A Landau-level droplet of 16 bosons at L = 27 with Coulomb repulsion: bounds from smaller clusters

16 bosons in the plane are restricted to one Landau level, with orbitals of angular momentum 0, 1, 2, … and total angular momentum L = 27, which leaves 2,871 states. A pair of relative angular momentum m (even) has the energy V_m = (2m − 1)!!/(2m)!!, which is 1/r in the lowest level, scaled. Bound the least interaction energy E.

Bounds are rounded outwards (lower ones down, upper ones up), the certificate's constant down, and the first term of each S(x) up. Gaps come from the printed numbers.

The energy is Σ V_m n_m, where n_m ≥ 0 is the mean number of pairs with that m, so conditions on the n_m bound it from below. The m of the 120 pairs sum to 16/2 times the part of L that isn't in the centre of mass, so Σ m n_m ≤ 16·27/2 = 216, a mean m ≤ 9/5. The optimum, on the convex hull of V_m, is n₀ = 12 and n₂ = 108, with V₀ = 1 and V₂ = 3/8, so E ≥ 12·1 + 108·(3/8) → 52.50.

The guiding-centre structure factor at wave number √x is a mean square. Averaged over directions, that says S(x) = 8 exp(x/2) + Σ n_m L_m(x) ≥ 0, with Laguerre's L_m. With the first term rounded up, that optimum has S(1.5) ≈ 16.94 + 12·1.000 + 108·(−0.875) ≈ −65.6. Imposing it at 19 points up to x = 5 gives 66.44, at n₀ ≈ 38.64, n₂ ≈ 54.72 and n₄ ≈ 26.64 (rounded afterwards). The rounded certificate is V_m ≥ 0.787 − 0.113 m + 0.213 L_m(1.5) for m = 0, 2, …, 26, so E ≥ 120·0.787 − 0.113·216 − 0.213·16.94 ≥ 66.42. The unrounded certificate, which isn't printed, proves the stronger 66.44.

Clusters give another bound. Let e_k(M) be the least energy of k particles with angular momentum M. Any k of the 16 have the same energy per pair as the whole, and a mean internal M ≤ 27(k − 1)/15, so the lower convex hull of e_k over all M ≤ 27 bounds that energy. Only M near the mean are listed, but the hull also takes in the others, bounded by diagonalization or by the hull for k − 1.
k = 3, mean M ≤ 18/5: for M = 0 to 8, e₃ ≥ 3, 3, 2.0625, 1.5937, 1.5937, 1.5395, 0.9897, 0.9897, 0.9259. The one internal state at M = 3 has (3 V₀ + 9 V₂)/4. The hull rests on M = 3 and 6, so E ≥ (120/3)·[(4/5)·1.5937 + (1/5)·0.9897] ≥ 58.91.
k = 4, mean M ≤ 27/5: for M = 1 to 10, e₄ ≥ 5.9999, 4.7499, 4.1249, 3.4999, 3.4999, 2.9901, 2.8753, 2.4446, 2.4446, 2.3707. The hull rests on M = 4 and 8, so E ≥ (120/6)·[(13/20)·3.4999 + (7/20)·2.4446] ≥ 62.61.
k = 5, mean M ≤ 36/5: for M = 3 to 12, e₅ ≥ 7.6562, 6.8749, 6.0937, 6.0172, 5.738, 5.028, 4.8664, 4.5121, 4.5121, 4.048. The hull rests on M = 5 and 8, so E ≥ (120/10)·[(4/15)·6.0937 + (11/15)·5.028] ≥ 63.74.
k = 6, mean M ≤ 9: for M = 4 to 14, e₆ ≥ 11.2499, 10.3124, 9.3749, 9.3749, 8.6885, 8.2104, 7.7166, 7.596, 7.0676, 7.0676, 6.632. The hull rests on M = 6 and 10, so E ≥ (120/15)·[(1/4)·9.3749 + (3/4)·7.7166] ≥ 65.04.
k = 7, mean M ≤ 54/5: for M = 6 to 15, e₇ ≥ 14.4374, 13.3437, 13.3437, 12.7041, 11.9225, 11.4976, 10.9796, 10.8929, 10.2357, 9.9086. The hull rests on M = 10 and 12, so E ≥ (120/21)·[(3/5)·11.9225 + (2/5)·10.9796] ≥ 65.97.
k = 8, mean M ≤ 63/5: for M = 8 to 17, e₈ ≥ 17.9999, 17.9999, 17.2333, 16.4379, 15.8266, 15.4703, 14.7701, 14.5257, 13.9843, 13.729. The hull rests on M = 12 and 14, so E ≥ (120/28)·[(7/10)·15.8266 + (3/10)·14.7701] ≥ 66.46.

From above, the best single configuration, in the orbitals 0⁷ 3⁹ (exponents are occupations), has n₀, n₂, …, n₁₄ ≈ 48.00, 54.00, 6.75, 11.25, 0, 0, 0, 0 and, from all its unrounded n_m, E ≤ 72.64. Diagonalization gives 42.11, 55.64, 14.74, 7.14, 0.36, 0.004, 0.0002, 8×10⁻⁷ and E ≤ 68.70.
bound | largest matrix | E ≥ | gap/68.70 | time
pairs | 1 | 52.50 | 24% | –
pairs and S(x) | 1 | 66.44 | 3.3% | 7 ms
k = 3 | 10 | 58.91 | 14% | 10 ms
k = 4 | 23 | 62.61 | 8.9% | 10 ms
k = 5 | 47 | 63.74 | 7.2% | 10 ms
k = 6 | 110 | 65.04 | 5.3% | 20 ms
k = 7 | 436 | 65.97 | 4.0% | 0.1 s
k = 8 | 1297 | 66.46 | 3.3% | 2 s

For L = 24 to 29, the best of these methods, rerun at each L, put E in [69.69, 71.66], [68.60, 70.69], [67.52, 69.44], [66.46, 68.70], [65.53, 67.40], [64.70, 66.96].